Certifying the spin gap of a C₉H₉ radical with one pentagon in the Hubbard model

The molecule is C₉H₉, with the SMILES [CH2]C1=C(C=C)C(=C)C=C1. Its nine carbons, numbered in that order, have one π orbital each, and the nine bonds are 1–2–3–4–5, 6–7, 8–9, 2–9, 3–6 and 6–8. The Hamiltonian is H = −t Σ hᵢⱼ + U Σ nᵢ↑nᵢ↓, where hᵢⱼ = Σσ (c†ᵢσ cⱼσ + h.c.) hops along a bond. Here t = 1 and U = 6, so energies are in units of t.

For nine π electrons in this finite lattice model, E(S) is the lowest energy with total spin S. Which spin lies lowest, and by how much?

Bounds are rounded outwards (lower ones down, upper ones up). Gaps and percentages come from the rounded numbers.

The Hückel levels are −2.314, −1.287, −1.247, −0.590, 0, 0.445, 1.074, 1.802 and 2.118, so nine free electrons leave an open shell, with one in the orbital at 0. That level is spanned by |1⟩ − |3⟩ + |5⟩ + |7⟩. The odd ring on atoms 2, 3, 6, 8 and 9 puts the graph outside Lieb's theorem. The table has the first four of the five possible spins.

S | multiplets | free electrons | E(S) ≤ (numerical eigenvector)
1/2 | 8,820 | −10.88 | −3.638
3/2 | 5,760 | −9.84 | −3.333
5/2 | 1,215 | −7.52 | −2.532
7/2 | 80 | −4.43 | −1.483

The trial states suggest Δ = E(3/2) − E(1/2) ≈ 0.305, but a positive lower bound on Δ needs a lower bound on E(3/2) above −3.638. We minimize ⟨H⟩ over moments for which ⟨A†B⟩ is a positive semidefinite matrix, and verify the dual solution in interval arithmetic. The sector enters as ⟨A†Z⟩ = 0 for Z = Σnᵢ − 9 and the total Sᶻ − S and S⁺, which annihilate a multiplet's top state. Moments are averaged over the symmetry (1↔7, 2↔6, 8↔9). Rung 0 draws A and B from 1, cᵢσ, nᵢ, nᵢ↑nᵢ↓, cᵢ↑cᵢ↓ and the spins Sᵢ, and each later rung adds a family, all together with adjoints, spin-rotated images and i ↔ j.

rung | added | moments | seconds | E(1/2) ≥ | E(3/2) ≥ | Δ ≥ | Δ ≤
0 | – | 282 and 282 | 0.3 | −10.855 | −9.790 | −6.152 | 7.522
1 | nᵢ↓cᵢ↑ on the 9 atoms | 402 and 402 | 0.3 | −4.532 | −4.018 | −0.380 | 1.199
2 | Sᶻᵢcⱼ↑ + S⁻ᵢcⱼ↓ on the 9 bonds | 823 and 823 | 1.6 | −3.938 | −3.583 | 0.055 | 0.605
3 | Sᶻᵢcₖ↑ + S⁻ᵢcₖ↓ on the 12 pairs i, k two bonds apart | 1793 and 1793 | 14 | −3.802 | −3.500 | 0.138 | 0.469
4 | S⁺ᵢcⱼ↓ on the 9 bonds | 2645 and 2645 | 43 | −3.795 | −3.464 | 0.174 | 0.462
5 | nᵢcⱼ↑ on the 9 bonds | 3685 and 3685 | 103 | −3.788 | −3.451 | 0.187 | 0.455

Rung 2 is the first to prove Δ > 0, and the last bracket is 88% as wide as the expected gap. For the other spins, rung 1 without the condition on S⁺ gives E(S) ≥ −3.179 for all S ≥ 5/2. So the ground state is a doublet, and these bounds put every other spin at least 0.187 higher. The differences of each rung's two lower bounds, 0.514, 0.355, 0.302, 0.331 and 0.337 from rung 1 on, are only estimates. At rung 3, a rotation-invariant mixture with only ⟨S²⟩ ≥ 15/4 has 842 moments and gives E(3/2) ≥ −3.807, a loss of 0.307. Keeping Sᶻ = 3/2 but dropping the condition on S⁺ gives −3.503, a loss of 0.003.

Some uncertified moments at rung 5, beside the symmetry-averaged trial states', are:

moment | S = 1/2, optimum | S = 1/2, trial | S = 3/2, optimum | S = 3/2, trial
⟨Sᶻ₁⟩ | 0.168 | 0.166 | 0.374 | 0.389
⟨Sᶻ₂⟩ | −0.066 | −0.094 | −0.060 | −0.143
⟨Sᶻ₃⟩ | 0.166 | 0.249 | 0.218 | 0.298
⟨Sᶻ₄⟩ | −0.087 | −0.124 | −0.060 | −0.147
⟨Sᶻ₅⟩ | 0.178 | 0.232 | 0.268 | 0.263
⟨Sᶻ₈⟩ | 0.019 | −0.001 | 0.224 | 0.296
⟨h₁₂⟩ | 0.878 | 0.944 | 0.664 | 0.704
⟨h₂₃⟩ | 0.644 | 0.578 | 0.590 | 0.538
⟨h₂₉⟩ | 0.602 | 0.498 | 0.828 | 0.855
⟨h₃₄⟩ | 0.737 | 0.674 | 0.760 | 0.699
⟨h₄₅⟩ | 0.920 | 0.938 | 0.833 | 0.923
⟨h₈₉⟩ | 0.965 | 1.008 | 0.500 | 0.279
electrons per orbital at −1.247 | 1.564 | 1.535 | 1.528 | 1.551
electrons per orbital at −0.590 | 1.403 | 1.429 | 1.109 | 1.069
electrons per orbital at 0.000 | 1.002 | 1.001 | 0.999 | 0.999
electrons per orbital at 0.445 | 0.618 | 0.602 | 0.918 | 0.966
electrons per orbital at 1.074 | 0.457 | 0.475 | 0.511 | 0.477

For other values of U the first rungs give these lower bounds on Δ.

U | E(1/2) ≤ | E(3/2) ≤ | difference | rung 1 | rung 2 | rung 3
1 | −8.868 | −8.071 | 0.797 | 0.686 | 0.746 | 0.761
2 | −7.231 | −6.601 | 0.630 | 0.308 | 0.493 | 0.529
4 | −4.959 | −4.539 | 0.420 | −0.204 | 0.177 | 0.245
8 | −2.836 | −2.599 | 0.237 | −0.405 | 0.016 | 0.100
16 | −1.476 | −1.354 | 0.122 | −0.293 | −0.002 | 0.060